11 repelling beads joined by 10 springs into a tree

Classical beads a to k move in three dimensions. Each of the springs ab, bc, cd, cj, de, dh, di, ef, eg, jk has the energy r²/2, and each of the 55 pairs of beads adds −ln r, r being their distance. Springs can cross. Enclose the lowest energy E₀.

Bounds are rounded outwards (lower ones down, upper ones up), the best c down, and energies in other dimensions up. Unless stated otherwise, gaps come from the printed bounds, and shares of the gap are rounded so that they add up.

For any w > 0, −ln r ≥ m(w) − wr²/2 with m = (1 + ln w)/2, and equality at w = 1/r². Giving each pair a weight w leaves Σ m(w) plus a quadratic form in the positions, with the matrix Ω = L − L(w), where L is the springs' graph Laplacian and L(w) that of the weights. So Ω ⪰ 0 proves E₀ ≥ Σ m(w).

Equal weights. The degrees are 1, 2, 3, 4, 3, 1, 1, 1, 1, 2, 1, and det(λ − L) = λ(λ − 1)²(λ² − 3λ + 1)(λ⁶ − 15λ⁵ + 83λ⁴ − 208λ³ + 231λ² − 95λ + 11). Its lowest nonzero root, 0.1888, must cover the eigenvalue 11w of L(w), so w = 0.01716 (rounded down) and E₀ ≥ −84.30.

Paths. There are 10, 14, 16, 11, 4 pairs at graph distances D = 1, 2, 3, 4, 5. Try w = c/D². By Cauchy–Schwarz a pair's r² is at most D times the sum of r² along a shortest path, so it loads each spring there by c/D, shared equally among such paths. The loads, divided by c, are
cd: 1 + 5/2 + 10/3 + 10/4 + 4/5 = 10.1333
de: 1 + 5/2 + 8/3 + 6/4 + 4/5 = 8.4667
bc cj: 1 + 3/2 + 6/3 + 6/4 + 2/5 = 6.4
dh di: 1 + 3/2 + 4/3 + 2/4 = 4.3333
ef eg: 1 + 2/2 + 3/3 + 2/4 + 2/5 = 3.9
ab jk: 1 + 1/2 + 2/3 + 4/4 + 2/5 = 3.5667
Loads up to 1 keep Ω ⪰ 0, so c ≈ 0.09868. The unrounded c gives m ≈ −0.6579, −1.3511, −1.7565, −2.0442, −2.2674 and E₀ ≥ −85.16. Testing Ω directly allows c = 0.1601, for −71.85.

Free weights. E is convex in the Gram matrix of the beads, so its minimum in 10 dimensions is easy to find, and its unrounded distances give the best w, here rounded down.
pairs | D | r | w | m | r in 3D
ab jk | 1 | 1.710 | 0.342 | −0.036472 | 1.71
bc cj | 1 | 2.498 | 0.16 | −0.416291 | 2.50
cd | 1 | 3.783 | 0.0698 | −0.831061 | 3.79
de | 1 | 3.387 | 0.0871 | −0.720349 | 3.40
dh di | 1 | 1.502 | 0.443 | 0.092907 | 1.47
ef eg | 1 | 1.785 | 0.313 | −0.080776 | 1.78–1.79
ac ck | 2 | 4.207 | 0.0564 | −0.937643 | 4.20–4.21
bd dj | 2 | 5.862 | 0.029 | −1.270230 | 5.87
bj | 2 | 3.409 | 0.086 | −0.726704 | 3.41
ce | 2 | 7.128 | 0.0196 | −1.466113 | 7.19
ch ci | 2 | 4.322 | 0.0535 | −0.964037 | 4.27
df dg | 2 | 4.978 | 0.0403 | −1.105702 | 4.99–5.00
eh ei | 2 | 3.559 | 0.0789 | −0.769787 | 3.51
fg | 2 | 1.956 | 0.261 | −0.171617 | 1.95
hi | 2 | 2.757 | 0.131 | −0.516279 | 2.89
ad dk | 3 | 7.449 | 0.018 | −1.508692 | 7.45–7.46
aj bk | 3 | 4.722 | 0.0448 | −1.052774 | 4.72
be ej | 3 | 9.108 | 0.012 | −1.711424 | 9.12–9.22
bh bi hj ij | 3 | 6.304 | 0.0251 | −1.342444 | 6.21–6.31
cf cg | 3 | 8.669 | 0.0133 | −1.659996 | 8.70–8.77
fh fi gh gi | 3 | 5.048 | 0.0392 | −1.119539 | 4.96–5.04
ae ek | 4 | 10.608 | 0.00888 | −1.861977 | 10.60–10.75
ah ai hk ik | 4 | 7.846 | 0.0162 | −1.561372 | 7.74–7.87
ak | 4 | 5.684 | 0.0309 | −1.238500 | 5.68
bf bg fj gj | 4 | 10.613 | 0.00887 | −1.862540 | 10.43–10.86
af ag fk gk | 5 | 12.081 | 0.00685 | −1.991753 | 11.79–12.43
Ω has the diagonal 0.453, 1.258, 2.344, 2.783, 2.068, 0.263, 0.263, 0.133, 0.133, 1.258, 0.453, and exact elimination finds only the positive pivots 0.453, 0.302, 0.436, 1.33, 1.60, 0.001, 0.0006, 0.001, 0.001, 0.007. So E₀ ≥ −63.748. Weights of 14 digits (0.01 s) give −63.7054, and with the best of 150 descents in 3D,
−63.7054 ≤ E₀ ≤ −63.6965.

Relative to the spring energy, which the virial theorem fixes at 27.5, the gap is 75% with equal weights, 78% with paths, 30% with the best c and 0.032% with free weights. The relaxed optimum spans 5 dimensions (numerically), with Σx² = 208, 22.0, 3.80, 1.95, 1.91 along its principal axes. The trial has Σx² = 211, 24.1, 4.16. Of the gap, from unrounded values, 0.3% is the quadratic form Ω, and the tangents lose 99.7%, led by the rows of hi (24.7%), af (21.4%) and bf (14.4%). The best energies found in 1D (−59.0167) and in 2D (−63.6500) obey the same bound.